Ternary alloy on the star lattice: how to share the energy among clusters

The infinite star lattice has sites (0,−5), (−5,0), (5,0), (3,1), (1,3), (0,5), repeated with periods (4,4) and (−4,8), with metric R² = x² + xy + y². Each site holds an atom X, Y or Z. An X or Y has the energy −μ, and a pair of them has V, labelled by its symmetry class and species. Z has no energy.

class | R² | example | pairs per site
1 | 3 | (5,0) to (3,1) | 1
2 | 4 | (3,1) to (1,3) | 1/2

Bound the ground-state energy per site, E₀, for (V₁_XX, V₁_YY, V₁_XY, V₂_XX, V₂_YY, V₂_XY, μ_X, μ_Y) = (4, 1, 2, 3, 1, −1, 1, 1), (4, 1, 1, −1, 1, 2, 3, 1) and (8, 1, 7, 2, 3, −1, 4, 2).

With θ and P the fractions of sites and of ordered pairs that hold those species, the energy per site is E = V₁_XX P₁_XX + V₁_YY P₁_YY + 2V₁_XY P₁_XY + (1/2)V₂_XX P₂_XX + (1/2)V₂_YY P₂_YY + V₂_XY P₂_XY − μ_X θ_X − μ_Y θ_Y. If a cluster's energy ε averages to E over its symmetry images, then E₀ ≥ min ε. Equal shares divide each coefficient by the number of such terms in the cluster. Optimized shares, from a linear program, move weight between terms that are congruent under the lattice's symmetries. Consistent marginals also allow differences of congruent products that are not in H, which average to zero too. Every bound is checked exactly on all states. The clusters need not be nested, and a site's letter also stands for its value.

sites | cluster | terms in θ_X, θ_Y, P₁_XX, P₁_YY, P₁_XY, P₂_XX, P₂_YY, P₂_XY | states up to symmetry
4 | a (4,−1), b (5,0), c (3,1), d (1,3) | 4, 4, 3, 3, 6, 1, 1, 2 | 54
6 | a (4,−1), b (5,0), c (3,1), d (1,3), e (−1,4), f (0,5) | 6, 6, 6, 6, 12, 1, 1, 2 | 216

For (4, 1, 2, 3, 1, −1, 1, 1), take species Y where x ≡ 1, 11 mod 12; species X for 3, 9; otherwise species Z (18-site cell). Its moments (θ_X, θ_Y, P₁_XX, P₁_YY, P₁_XY, P₂_XX, P₂_YY, P₂_XY) are (2/9, 2/9, 0, 1/9, 0, 0, 0, 2/9), so E₀ ≤ −5/9. The table gives a lowest state of each cluster under equal shares, and its lower bounds. Gaps, in brackets, are relative to the ordering energy (a uniformly random configuration’s energy minus this one’s), 4/9 + 5/9 = 1. Consistent marginals gain nothing over optimized shares on these clusters.

sites | lowest state | equal | optimized
4 | ZZXY | −1 (44%) | −5/9
6 | ZZXYZZ | −5/6 (28%) | −5/9

So E₀ = −5/9. On 4 sites equal shares pick ZZXY, which, averaged over the cluster's symmetries, gives ⟨aʸ⟩ = 0 but ⟨dʸ⟩ = 1 (aˣ is 1 if a holds X, and otherwise 0), although these are congruent.

For (4, 1, 1, −1, 1, 2, 3, 1), take species Y where x + y ≡ 1 mod 4; species X for 0; otherwise species Z (6-site cell). Its moments are (1/3, 1/3, 0, 0, 1/6, 1/3, 0, 0), so E₀ ≤ −7/6. Gaps, in brackets, are relative to the ordering energy, −1/3 + 7/6 = 5/6. Consistent marginals gain nothing over optimized shares on these clusters.

sites | lowest state | equal | optimized
4 | ZZXX | −2 (100%) | −7/6
6 | ZZXXZZ | −3/2 (40%) | −7/6

So E₀ = −7/6. On 4 sites equal shares pick ZZXX, which gives ⟨aˣ⟩ = 0 but ⟨dˣ⟩ = 1.

For (8, 1, 7, 2, 3, −1, 4, 2), take species Y at (0,−5), (1,−4), (−1,−3), (1,3), (−1,4), (0,5); species X at (3,−4), (−3,−1), (3,1), (8,1), (−3,4), (0,7); otherwise species Z, with periods (8,8), (−8,16) (24-site cell). Its moments are (1/4, 1/4, 0, 1/4, 0, 0, 0, 1/4), so E₀ ≤ −3/2. Gaps, in brackets, are relative to the ordering energy, 13/18 + 3/2 = 20/9. Consistent marginals gain nothing over optimized shares on these clusters.

sites | lowest state | equal | optimized
4 | ZYYX | −13/6 (30%) | −3/2
6 | ZZXYZY | −5/3 (7.5%) | −3/2

So E₀ = −3/2.

The linear programs took 0.06 s on 4 sites and 0.08 s on 6 sites.